Two electrons on a ring with a sideways force

Two electrons (ħ = m = 1) move in the continuum on a ring of circumference 6, with −3 ≤ x ≤ 3, in the potential v(x) = −2 cos(πx/3). They have the softened Coulomb repulsion w(r) = 2/√(r² + 0.0625) along the chord r = (6/π)|sin(πΔx/6)|. E is the lowest singlet without flux. What does a flux Φ of half a quantum do?

Bounds, including those on w and one-electron levels, are rounded outwards (lower ones down, upper ones up). Gaps come from the printed numbers.

The lowest one-electron levels are:
Φ | orbital | free wavenumber | energy to first order in v | certified at least
0 | 1 | 0 | 0 + 0 | −1.296
0 | 2, 3 | ±(1/3)π | 0.548 + 0 ± 0 | 0.035, 1.112
0 | 4, 5 | ±(2/3)π | 2.193 + 0 ± 0 | 2.340, 2.557
½ | 1, 2 | ±(1/6)π | 0.137 + 0 ± 1.000 | −1.296, 0.025
Dropping w gives E ≥ −2 × 1.296 = −2.592, and w ≥ w(6/π) ≥ 1.038 raises that to −1.554.

A preliminary trial state gives E ≤ 0.2. Bazley's inequality w ≥ P[P(w + c)⁻¹P]⁻¹P − c holds for any projection P and shift c > 0. If P keeps the orbital products with energy under the cutoff 0.2 + c, all others stay at or above 0.2, and a finite matrix gives the bound. For the orbitals (1,1) alone, ⟨w⟩ ≈ 3.815 would become 1/0.27345 − 0.7 ≈ 2.957 at c = 0.7. The cutoff 0.9 keeps (1,1), (1,2), (1,3) and (2,2), where 1/(w + 0.7) ≈ [[0.273, 0, −0.070, −0.071], [0, 0.282, 0, 0], [−0.070, 0, 0.405, 0.078], [−0.071, 0, 0.078, 0.368]]. From unrounded entries and orbital energies, H becomes [[0.6799, 0, 0.5645, 0.6498], [0, 1.5836, 0, 0], [0.5645, 0, 1.7722, −0.4526], [0.6498, 0, −0.4526, 2.3084]], which gives 0.159. The final trial state's main configurations in the first eight orbitals have these uncertified weights.
orbitals | energy | in that matrix's lowest state | in the final trial state
(1,1) | −2 × 1.296 = −2.592 | 0.7282 | 0.6770
(1,3) | −1.296 + 1.112 = −0.184 | 0.1555 | 0.1796
(2,2) | 2 × 0.035 = 0.070 | 0.1163 | 0.1345
(1,5) | −1.296 + 2.557 = 1.261 | left out | 0.0035
(2,4) | 0.035 + 2.340 = 2.375 | left out | 0.0025
(3,3) | 2 × 1.112 = 2.224 | left out | 0.0015
(3,5) | 1.112 + 2.557 = 3.669 | left out | 0.0004
all others | – | under 0.0005 | 0.0010

Rayleigh–Ritz gives upper bounds, and gaps are relative to w's effect, 2.78.
c | cutoff | states | lower | upper | gap | time
0.7 | 0.9 | 4 | 0.159 | 0.229 | 2.5% | 20 ms
3 | 3.2 | 10 | 0.182 | 0.205 | 0.83% | 20 ms
10 | 10.2 | 34 | 0.1903 | 0.1945 | 0.15% | 20 ms
30 | 30.2 | 94 | 0.19190 | 0.19235 | 0.016% | 30 ms
So 0.19190 ≤ E ≤ 0.19235. The trial state has ⟨w⟩ ≈ 1.95 and largest natural occupations 1.6861, 0.2745, 0.0386, 0.0006.

The same method encloses the other states.
state | bound without w | main orbitals and weight | lower | upper | minus E
lowest triplet at Φ = 0 | −1.261 | (1,2), 95% | 0.42612 | 0.42633 | [0.23377, 0.23443]
lowest singlet at Φ = ½ | −2.592 | (1,1), 69% | 0.20593 | 0.20640 | [0.01358, 0.01450]
lowest triplet at Φ = ½ | −1.271 | (1,2), 95% | 0.40318 | 0.40339 | [0.21083, 0.21149]
The flux raises the ground state by between 0.01358 and 0.01450. The ground state is a singlet at both fluxes.

Other repulsions give:
w | ground state at Φ = 0 | at Φ = ½ | shift
0.2/√(r² + 0.0625) | singlet [−2.22050, −2.22043] | singlet [−2.21960, −2.21953] | [0.00083, 0.00097]
0.5/√(r² + 0.0625) | singlet [−1.70437, −1.70407] | singlet [−1.70265, −1.70238] | [0.00142, 0.00199]
1/√(r² + 0.0625) | singlet [−0.95514, −0.95458] | singlet [−0.95087, −0.95030] | [0.00371, 0.00484]
3/√(r² + 0.0625) | singlet [1.06583, 1.06601] | singlet [1.09211, 1.09231] | [0.02610, 0.02648]